Saturation field of competing exchange on a bond-depleted face-centred cubic lattice, J = (1, −1, 1, 0.6)

Spins 1/2 sit on an infinite face-centred cubic lattice with 1/8 of its bonds removed. Its 3D cell has four sites (A1, A2, B, C), and B(0,−1,0) is B shifted by (0,−1,0) cells. Each cell's 21 bonds form four symmetry classes:
class 1, J₁ = 1: A1–B, A1–B(0,−1,0), A1–B(1,−1,0), A2–B, A2–B(−1,0,0), A2–B(0,−1,0) (making sheets)
class 2, J₂ = −1: A1–C, A1–C(1,0,0), A1–C(1,−1,0), A2–C(0,0,1), A2–C(1,0,1), A2–C(0,1,1) (making sheets)
class 3, J₃ = 1: A1–A1(1,0,0), A1–A1(0,1,0), A1–A1(1,−1,0), A2–A2(1,0,0), A2–A2(0,1,0), A2–A2(1,−1,0) (making sheets)
class 4, J₄ = 0.6: B–B(1,0,0), B–B(0,1,0), B–B(1,−1,0) (making sheets)
H = Σ J Sᵢ·Sⱼ − h Σ Sᶻᵢ counts each bond once, with ħ = 1. Bound h*, the least h at which the fully polarized state is a ground state.

Bounds are rounded outwards (lower ones down, upper ones up). Gaps come from the printed bounds.

Let p₁, p₂, p₃, p₄ average the singlet projector Π = 1/4 − S·S by class, and n average ν = 1/2 − Sᶻ. A cell's energy exceeds the polarized state's by −6p₁ + 6p₂ − 6p₃ − 1.8 p₄ + 4hn. Since 0 ≤ Πᵢⱼ ≤ νᵢ + νⱼ, and the antiferromagnetic couplings sum to 9 at A1, 9.6 at B and 0 at C, h* ≤ 9.6.

Give a magnon, or one flipped spin, the amplitudes u = 1, −1, 3, 0 on A1, A2, B, C, changing sign with each step along the second axis. A bond's Π is then (Δu)²/2, and by class Σ(Δu)² is 2 × 2² + 4 × 4² = 72, 6 × 1² = 6, 4 × 2² = 16 and 2 × 6² = 72. So h* ≥ (72 − 6 + 16 + 0.6 × 72)/(2 × 11) = 313/55 > 5.690.

This optimized state lies below the polarized one for h under its entry, by interval arithmetic.
state | h* ≥
one magnon, with Bloch phases (66°, −147°, 147°) per cell | 5.723
A search for compact bound states of two, three or four magnons found none that beats one magnon.

Spread the coefficients of −6p₁ + 6p₂ − 6p₃ − 1.8 p₄ + 4hn over a cluster to make an operator W, perhaps with added terms whose weights cancel over equivalent places. If W ≥ 0, then summing its symmetry copies shows that no state lies below the polarized one, so h* ≤ h. Here are three of 24 clusters tried with tuned weights, each the best trade-off of bound and simplicity in its size range, except II, picked as a weaker contrast:
I, a triangle with four of its 22 neighbours: A1, B, A1(0,1,0), A1(−1,1,0), C(1,0,0), B(−1,0,0), B(−1,1,0)
II, a tetrahedron with three of its 24 neighbours: A1, A1(1,0,0), A1(0,1,0), C(1,0,0), B, B(1,0,0), B(1,−1,0)
III, a class-1 bond with seven of its 18 neighbours: A1, B, C(1,−1,0), B(0,−1,0), B(1,−1,0), A1(0,−1,0), A1(1,−1,0), A1(0,1,0), A1(−1,1,0)
The table has the best h at which a search by Newton's method certified each, to 0.001, with the number of free weights in brackets.
cluster | sites | equal weights | tuned weights | added pair terms | added three-site terms | gap relative to 5.723 | seconds
I | 7 | 8.040 | 5.738 (6) | 5.738 (14) | 5.738 (24) | 0.26% | 1
II | 7 | 6.319 | none free | none free | none free | 10% | 0.6
III | 9 | 7.413 | 5.724 (11) | 5.724 (31) | 5.724 (84) | 0.017% | 2

At h = 5.74, number the sites of I from 1 to 7 and share out these weights evenly:
Π, class 1, total −6: −0.736 over 1–2, 2–3; −2 over 2–4; −3.264 over 4–6, 4–7
Π, class 2, total 6: 6 over 1–5, 3–5
Π, class 3, total −6: −2.343 over 1–3; −3.657 over 1–4, 3–4
Π, class 4, total −1.8: −1.2 over 2–6, 2–7; −0.6 over 6–7
ν, A sites, total 11.48: 3.885 over 1, 3; 7.595 over 4
ν, B sites, total 5.74: 2.306 over 2; 3.434 over 6, 7
ν, C sites, total 5.74: 5.74 over 5
With 1 to 6 flipped spins, W's lowest levels are 0.00090, 0.0022, 0.90, 2.8, 6.6, 11, and no other sector of flipped spins goes below the least of them. Interval Cholesky factorization proves W ≥ 0.00090 outside the polarized state, where it vanishes, so h* ≤ 5.74. The table's 5.738 comes from a separate certificate at that h, with the weights tuned to seven decimals.

The best upper bound is the table's entry for III with tuned weights, whose certificate isn't printed. So 5.723 ≤ h* ≤ 5.724. The two sides are only 0.001 apart.